Anticommutation bounds for the Γ model on a 2×3 grid

With Pauli matrices X, Y, Z on 6 sites, H is the sum of
YᵢZⱼ + ZᵢYⱼ on i–j = 1–2, 3–6, 4–5
XᵢZⱼ + ZᵢXⱼ on i–j = 2–3, 5–6
XᵢYⱼ + YᵢXⱼ on i–j = 1–4, 2–5
Bound its lowest eigenvalue E₀.

Bounds, including those on the stars' eigenvalues, are rounded outwards (lower ones down, upper ones up). Percentages come from the printed bounds.

The 14 terms alone give E₀ ≥ −14×1 = −14. If strings P anticommute in pairs, (Σ cP)² = Σ c². Split H into such groups, and add up their minima:
  Y₁Z₂ + X₂Z₃ + Y₂X₅ ≥ −√3
  Z₁Y₂ + Z₂X₃ + X₂Y₅ ≥ −√3
  Y₃Z₆ + Z₅X₆ ≥ −√2
  Z₃Y₆ + X₅Z₆ ≥ −√2
  Y₄Z₅ + Y₁X₄ ≥ −√2
  Z₄Y₅ + X₁Y₄ ≥ −√2
So E₀ ≥ −2×√3 − 4×√2 ≥ −9.121.

Or split H into stars, each with half of each of one site's bonds. Their lowest eigenvalues are at least −1.367 for {1,3,4,6} and −1.708 for {2,5}, so E₀ ≥ −8.884.

From above, take a stabilizer state with Y₃Z₆ = Z₃Y₆ = X₁Y₄ = Y₁X₄ = X₂Y₅ = Y₂X₅ = −1. The other 8 terms average 0, as each anticommutes with one of these (Y₁Z₂ with X₁Y₄, Z₁Y₂ with X₁Y₄, Y₄Z₅ with Y₁X₄, Z₄Y₅ with X₁Y₄, X₂Z₃ with Y₃Z₆, Z₂X₃ with Y₃Z₆, X₅Z₆ with Z₃Y₆, Z₅X₆ with Y₃Z₆). So E₀ ≤ −6×1 = −6.

Diagonalization certifies −7.57701 ≤ E₀ ≤ −7.57700. Relative to that upper bound, the groups are 20% off, the stars 17% and the stabilizer state 21%. A moment bound minimizes ⟨H⟩ requiring only ⟨O†O⟩ ≥ 0, for O in the span of 1 and:
  the 18 single Paulis (72 moments after symmetry): no gain over −14
  the 14 terms, knowing only which anticommute (Lovász): E₀ ≥ −9.062, 20% off
  the terms, with their true products (41 moments): E₀ ≥ −9.062, 20% off
  + all strings on a site or bond (450 moments, 0.2 s): E₀ ≥ −7.733, 2.1% off
  + products of touching terms (619 moments, 0.5 s): E₀ ≥ −7.5809, 0.051% off
  + products of any two terms (811 moments, 0.9 s): E₀ ≥ −7.57701, <0.001% off

Uncertified means of each type of term:
term | Lovász | last relaxation | a ground state
YZ | −0.672 | −0.691 | −0.691
ZY | −0.672 | −0.639 | −0.639
XZ | −0.612 | −0.264 | −0.264
ZX | −0.612 | −0.397 | −0.397
XY | −0.645 | −0.567 | −0.567
YX | −0.645 | −0.567 | −0.567